Ground-state bootstrap of a triangle of quartic oscillators with a tail

On the whole of ℝ⁴, with ħ = 1, H = 0.5p_x² + 0.5p_y² + p_z² + 0.5p_w² + V and
  V = (x² + y² + z² + w²) + (x⁴ + y⁴ + z⁴ + w⁴) + 0.5[(x − y)² + (x − z)² + (y − z)² + (z − w)²].
Bound the ground energy E₀ on both sides.

Bounds, including derived ones, are rounded outwards (lower ones down, upper ones up). Widths and growth factors come from the printed numbers, and keep two significant digits.

Expanded, V = x⁴ + y⁴ + z⁴ + w⁴ + 2x² − xy − xz + 2y² − yz + 2.5z² − zw + 1.5w². The ground state is invariant under (x, y, z, w) → (−x, −y, −z, −w) and (x, y) → (y, x). The partial derivatives of V are
  V_x = 4x³ + 4x − y − z
  V_y = 4y³ − x + 4y − z
  V_z = 4z³ − x − y + 5z − w
  V_w = 4w³ − z + 3w
Stationarity, ⟨[H, O]⟩ = 0, gives
  O = xp_x: ⟨p_x²⟩ = 4⟨x⁴⟩ + 4⟨x²⟩ − ⟨xy⟩ − ⟨xz⟩
  O = zp_z: ⟨p_z²⟩ = 2⟨z⁴⟩ − 0.5⟨xz⟩ − 0.5⟨yz⟩ + 2.5⟨z²⟩ − 0.5⟨zw⟩
  O = wp_w: ⟨p_w²⟩ = 4⟨w⁴⟩ − ⟨zw⟩ + 3⟨w²⟩
  O = 2xp_z − zp_x: −4⟨x³z⟩ + 8⟨xz³⟩ − 2⟨x²⟩ − 2⟨xy⟩ + 6⟨xz⟩ − 2⟨xw⟩ + ⟨yz⟩ + ⟨z²⟩ = 0
  O = xp_w − wp_x: −4⟨x³w⟩ + 4⟨xw³⟩ − ⟨xz⟩ − ⟨xw⟩ + ⟨yw⟩ + ⟨zw⟩ = 0
  O = 2yp_z − zp_y: −4⟨y³z⟩ + 8⟨yz³⟩ − 2⟨xy⟩ + ⟨xz⟩ − 2⟨y²⟩ + 6⟨yz⟩ − 2⟨yw⟩ + ⟨z²⟩ = 0
So E₀ = ⟨ε⟩, with ε = 3x⁴ + 3y⁴ + 3z⁴ + 3w⁴ + 4x² − 2xy − 2xz + 4y² − 2yz + 5z² − 2zw + 3w².

Every state has ⟨O†O⟩ ≥ 0, and the ground state also has ⟨O†[H, O]⟩ ≥ 0, as O cannot lower its energy. For O = ∂_x + W, with a polynomial W, these are ⟨P⟩ ≥ 0 and ⟨N⟩ ≥ 0, where
  P = xV_x + W² − W_x, N = ½V_xx − 2WV_x + 0.5W_x² + 0.5W_y² + W_z² + 0.5W_w², and likewise in the other variables, with their own ⟨p²⟩ from above as the first term of P.

From below:
  O = ∂_x + 2.2x − 0.24y − 0.18z − 0.02w: P₁ = 4x⁴ + 8.84x² − 2.056xy − 1.792xz − 0.088xw + 0.0576y² + 0.0864yz + 0.0096yw + 0.0324z² + 0.0072zw + 0.0004w² − 2.2
  O = ∂_y − 0.24x + 2.2y − 0.18z − 0.02w: P₂ = 4y⁴ + 0.0576x² − 2.056xy + 0.0864xz + 0.0096xw + 8.84y² − 1.792yz − 0.088yw + 0.0324z² + 0.0072zw + 0.0004w² − 2.2
  O = ∂_z − 0.18x − 0.18y + 1.7z − 0.18w: P₃ = 2z⁴ + 0.0324x² + 0.0648xy − 1.112xz + 0.0648xw + 0.0324y² − 1.112yz + 0.0648yw + 5.39z² − 1.112zw + 0.0324w² − 1.7
  O = ∂_w − 0.02x − 0.02y − 0.18z + 2w: P₄ = 4w⁴ + 0.0004x² + 0.0008xy + 0.0072xz − 0.08xw + 0.0004y² + 0.0072yz − 0.08yw + 0.0324z² − 1.72zw + 7w² − 2
  ε − 0.5P₁ − 0.5P₂ − P₃ − 0.5P₄ = x⁴ + y⁴ + z⁴ + w⁴ − 0.4814x² − 0.0092xy − 0.0388xz + 0.0144xw − 0.4814y² − 0.0388yz + 0.0144yw − 0.4386z² − 0.0352zw − 0.5328w² + 4.9
This is 4.63 plus a sum of squares, whose exact Gram matrix has size 11.
Hence E₀ ≥ 4.63.

From above:
  O = ∂_x + 2.74x + 0.1y − 0.045z + 0.053w: N₅ = −21.92x⁴ − 0.8x³y + 0.36x³z − 0.424x³w − 15.92x² + 4.68xy + 5.84xz − 0.424xw + 0.2y² + 0.11yz + 0.106yw − 0.09z² + 0.106zw + 5.7622295
  O = ∂_y + 0.1x + 2.74y − 0.045z + 0.053w: N₆ = −0.8xy³ − 21.92y⁴ + 0.36y³z − 0.424y³w + 0.2x² + 4.68xy + 0.11xz + 0.106xw − 15.92y² + 5.84yz − 0.424yw − 0.09z² + 0.106zw + 5.7622295
  O = ∂_z − 0.045x − 0.045y + 2.16z − 0.052w: N₇ = 0.36xz³ + 0.36yz³ − 17.28z⁴ + 0.416z³w − 0.09x² − 0.18xy + 4.77xz − 0.194xw − 0.09y² + 4.77yz − 0.194yw − 15.6z² + 4.84zw − 0.104w² + 7.168977
  O = ∂_w + 0.053x + 0.053y − 0.052z + 2.61w: N₈ = −0.424xw³ − 0.424yw³ + 0.416zw³ − 20.88w⁴ + 0.106xz − 0.318xw + 0.106yz − 0.318yw − 0.104z² + 5.532zw − 9.66w² + 4.911563
  −ε − 0.2N₅ − 0.2N₆ − 0.26N₇ − 0.21N₈ = 1.384x⁴ + 0.16x³y − 0.072x³z + 0.0848x³w + 0.16xy³ − 0.0936xz³ + 0.08904xw³ + 1.384y⁴ − 0.072y³z + 0.0848y³w − 0.0936yz³ + 0.08904yw³ + 1.4928z⁴ − 0.10816z³w − 0.08736zw³ + 1.3848w⁴ − 0.8326x² + 0.1748xy − 0.45246xz + 0.18082xw − 0.8326y² − 0.45246yz + 0.18082yw − 0.88616z² − 0.46252zw − 0.94436w² − 5.20025405
This is −6.1 plus a sum of squares, whose exact Gram matrix has size 11.
Hence E₀ ≤ 6.1.

Give weight 1 to x, y, z and w and weight 2 to each momentum. Both conditions, for all O up to a total weight, and stationarity, for products of two such O, form a semidefinite program in the moments. Its least and greatest ⟨H⟩ bound E₀, and its duals are checked exactly. The width between the bounds is relative to the zero-point energy, E₀ − min V ≈ 5.09.

constraints | free moments | lower | upper | width | seconds
⟨V⟩ with position moments only | 29 | 0 | none | — | 0.05
weight 2, without ⟨O†[H, O]⟩ ≥ 0 | 26 | 4.66 | none | — | 0.06
weight 2 (19 operators) | 26 | 4.66 | 5.76 | 0.22 | 0.1
weight 3 (55 operators) | 88 | 5.0936 | 5.119 | 0.0050 | 1
weight 4 (140 operators) | 228 | 5.0949906 | 5.09515 | 3.1×10⁻⁵ | 19

Trial states give E₀ ≤ 5.130 (Hartree product) and E₀ ≤ 5.0949943 (15 oscillator states a variable). The bootstrap's upper bound passes the first at weight 3.

With constraints left out at weight 3, each bound's distance from the opposite end of the best interval, [5.0949906, 5.0949943], grows by the factor in brackets:

restriction | lower | upper
momenta appear in no product | 5.0888 (×4.4) | 5.66 (×24)
no O above weight 2 mixes variables | 5.0929 (×1.5) | 5.122 (×1.1)
⟨O†O⟩ only without momenta | 3.15 (×1400) | 5.69 (×25)
⟨O†O⟩ only to weight 2 | 4.66 (×310) | 5.76 (×28)
no O of weight 3 acts on w | 4.99 (×75) | 5.28 (×7.7)

The same constraints bound other means. The further columns are uncertified.

mean of | certified at weight 3 | a loose optimum at weight 2, without ⟨O†[H, O]⟩ ≥ 0 | Hartree product state
x² | [0.2014, 0.2040] | 0.2336 | 0.20
z² | [0.2545, 0.2578] | 0.30 | 0.25
w² | [0.2140, 0.2176] | 0.25 | 0.22
xy | [0.0173, 0.0193] | 0.028 | 0 within 10⁻⁴
zw | [0.0165, 0.0190] | 0.028 | 0 within 10⁻⁴
yw | [0.0012, 0.0034] | 0.0049 | 0 within 10⁻⁴
x⁴ | [0.1176, 0.1219] | 0.05458 | 0.11
p_x² | [1.2496, 1.2581] | 1.10 | 1.26

The loose optimum has ⟨x⁴⟩/⟨x²⟩² = 1.00, as if |x| took a single value, while the true ratio is in [2.82, 3.01]. The covariance of x and y is in [0.0173, 0.0193], so they are correlated. The harmonic approximation min V + ½Σω, with min V ≈ 0 and ω ≈ 1.49, 1.73, 2.24, 3.28, gives 4.37, which is provably too low.